Weighted clusters for a Kitaev–Γ-type model on the honeycomb lattice, K = (1, 1, 1), Γ = 0.5

Spins 1/2 with Pauli matrices σ = (X, Y, Z) sit on the infinite honeycomb lattice. Its 2D cell has eight sites (A1 to A4, B1 to B4), and B3(1,0) is B3 shifted by (1,0) cells. Each cell's twelve bonds form three symmetry classes:
class 1, K₁ = 1: x-bonds A1–B1, A2–B3(1,0), A3–B2(−1,0), A4–B4; y-bonds A1–B1(−1,0), A2–B3, A3–B2, A4–B4(1,0) (making chains)
class 2, K₂ = 1: z-bonds A1–A2, A3–A4 (making dimers)
class 3, K₃ = 1: z-bonds B1–B2, B3–B4(0,−1) (making dimers)
H = Σ K σᵞᵢσᵞⱼ + Γ Σ (σᵅᵢσᵝⱼ + σᵝᵢσᵅⱼ) counts each bond once, with Γ = 0.5. Here γ is the bond's own axis, and α and β are the other two. Bound the ground-state energy per site, e.

Bounds are rounded outwards (lower ones down, upper ones up). Unless stated otherwise, gaps and percentages come from the printed numbers.

Let k₁, k₂, k₃ be the means of ⟨σᵞσᵞ⟩ over each class and g₁, g₂, g₃ those of ⟨σᵅσᵝ + σᵝσᵅ⟩ over each class. Then e = k₁ + 0.25 k₂ + 0.25 k₃ + 0.5 g₁ + 0.125 g₂ + 0.125 g₃. A symmetry that permutes the bonds' axes permutes X, Y and Z with them, by a rotation that includes time reversal if the permutation is odd. One bond is diagonal in Bell states, with levels −1, −1, 0, 2. Term by term, e ≥ −(3/2) × 1 = −1.5000.

Any state bounds e from above. These repeat a unit along the given cell vectors, perhaps with commuting or disjoint gates on top, so that interval arithmetic can evaluate them on the infinite lattice.
optimized unit | repeated by | e ≤
eight unentangled spins | (1,0) (0,1) | −1 + 10⁻⁶
eight spins with 12 commuting gates exp(−iθSᶻSᶻ), one a bond, in local axes | (1,0) (0,1) | −1.0305
one 16-site and one 8-site cluster | (3,0) (0,1) | −1.0257
one 16-site cluster joined by four 4-site gates | (2,0) (0,1) | −1.0337

For Anderson's cluster bound, spread one cell's total couplings, 8 for k₁, 2 for k₂, 2 for k₃, 4 for g₁, 1 for g₂ and 1 for g₃, over the matching terms in a cluster, to make an operator W. Averaged over its symmetry copies, ⟨W⟩ = 8e in the ground state, so e ≥ λ/8 for its lowest eigenvalue λ. The weights can be tuned, and other terms added with weights that cancel over equivalent places, since neither changes that average. These are four of 25 clusters tried with tuned weights, each the best trade-off of bound and simplicity in its size range, except III, picked as a weaker contrast:
I, a class-1 bond with its four neighbours: A1, B1, B2, A2, A1(1,0), B1(−1,0)
II, B1 with its three neighbours and four further sites: B1, B2, A1, A1(1,0), A2, A2(1,0), B1(1,0), B1(−1,0)
III, a hexagon with two of its six neighbours: A1, A2, B3, A2(−1,0), A1(−1,0), B1(−1,0), B2(−1,0), B4(0,−1)
IV, a class-2 bond with its four neighbours and four further sites: A1, A2, B1, B3, B1(−1,0), B3(1,0), B2, B2(−1,0), B4(0,−1), B4(1,−1)

The table has certified lower bounds on e, with the number of free weights in brackets. The gap is from a row's best bound to the best trial state's energy, relative to that energy's magnitude, 1.0337.
cluster | sites | bonds by class | equal weights | tuned weights | added pair terms | gap | seconds
I | 6 | 3+1+1 | −1.1304 | −1.0833 (4) | −1.0584 (60) | 2.4% | 1
II | 8 | 4+2+1 | −1.1617 | −1.0735 (2) | −1.0495 (40) | 1.5% | 3
III | 8 | 4+2+2 | −1.0938 | none free | −1.0700 (3) | 3.5% | 0.3
IV | 10 | 4+1+4 | −1.1307 | none free | −1.0657 (22) | 3.1% | 3
On II, tuned weights close 69% of the gap from −1.1617 and added pair terms 19%. The 8 sites of II beat the 10 of IV by 0.0162.

Number the sites of II from 1 to 8. Each row's terms share its weight evenly.
for | terms | equal weight | mean in a ground state of that W | tuned weight
k₁ | 1–3, 1–4 | 4 | −0.186 | 5.4
k₁ | 3–8, 4–7 | 4 | −0.954 | 2.6
k₂ | 3–5, 4–6 | 2 | −0.211 | 2
k₃ | 1–2 | 2 | −0.961 | 2
g₁ | 1–3, 1–4 | 2 | −0.781 | 2.3
g₁ | 3–8, 4–7 | 2 | −0.028 | 1.7
g₂ | 3–5, 4–6 | 1 | −0.758 | 1
g₃ | 1–2 | 1 | −0.017 | 1
Equal weights let k₁ be −0.954 on 3–8 but −0.186 on the equivalent 1–3. Tuning gives these two terms the weights 1.3 and 2.7, and both means become −0.466 in a mixture of the tuned W's lowest states. With these rounded weights, interval Cholesky factorization proves W ≥ −8.5917, so e ≥ −1.0740. The table's −1.0735 comes from a separate certificate, with the weights tuned to seven decimals.

That optimum still tells apart operators that the lattice makes equivalent. Added terms equalize the sets (a), (b) and (c) in turn, each the best of up to four tried, using three of the 38 further free weights.
set | added terms | mean just before its turn | weight
(a) | X₂Z₇, Y₂Z₈ | −0.215 | 0.24
(a) | Z₂X₇, Z₂Y₈ | −0.651 | −0.24
(b) | X₃Z₆, Y₄Z₅ | −0.485 | −0.33
(b) | Z₄X₅, Z₃Y₆ | 0.001 | 0.33
(c) | X₂Y₇, Y₂X₈ | −0.072 | 0.08
(c) | X₂Y₈, Y₂X₇ | −0.391 | −0.08
The eight earlier weights are now 6.16, 1.84, 2, 2, 3.25, 0.75, 1, 1. With this rounding, W ≥ −8.4930, so e ≥ −1.0617, a gain of 0.0123. With unrounded weights, the three steps bring 55%, 30% and 15% of the gain. The table's −1.0495 comes from a separate certificate, with all 40 free weights tuned to seven decimals.

The best lower bound is the table's entry for II with added pair terms, whose certificate isn't printed. So −1.0495 ≤ e ≤ −1.0337, which is 0.0337 to 0.0495 below the unentangled state's −1. Diagonalizing 16 sites with periods (2,0) (0,1) gives an uncertified −1.0373.
uncertified mean | optimum of cluster II | best trial state | difference × coefficient in e
k₁ | −0.4473 | −0.4118 | 0.0355
k₂ | −0.4623 | −0.4131 | 0.0123
k₃ | −0.4738 | −0.4105 | 0.0158
g₁ | −0.5005 | −0.5548 | −0.0272
g₂ | −0.4668 | −0.5522 | −0.0107
g₃ | −0.4755 | −0.5569 | −0.0102
The last column adds up to 0.0155, which differs from cluster II's gap of 0.0158 owing to rounding.

Retuning cluster II, without added terms, at other values of Γ gives these bounds, beside some of its uncertified means:
Γ | e ≥ | g₁ | g₂ | g₃
−0.1 | −0.8759 | 0.21 | 0.11 | 0.05
0.1 | −0.8759 | −0.21 | −0.11 | −0.05
0.3 | −0.9531 | −0.38 | −0.29 | −0.19
0.7 | −1.2253 | −0.57 | −0.56 | −0.48
0.9 | −1.4027 | −0.64 | −0.63 | −0.60
1.3 | −1.8222 | −0.74 | −0.75 | −0.84
Used as a trial state at another Γ, the original ground state has energy e + (g₁ + 0.25 g₂ + 0.25 g₃)(Γ − 0.5), which can't be below that row's bound. Since e ≤ −1.0337, Γ = 0.9 gives g₁ + 0.25 g₂ + 0.25 g₃ ≥ (−1.4027 + 1.0337)/0.4 ≥ −0.923 and Γ = 0.3 gives g₁ + 0.25 g₂ + 0.25 g₃ ≤ (−0.9531 + 1.0337)/(−0.2) ≤ −0.403.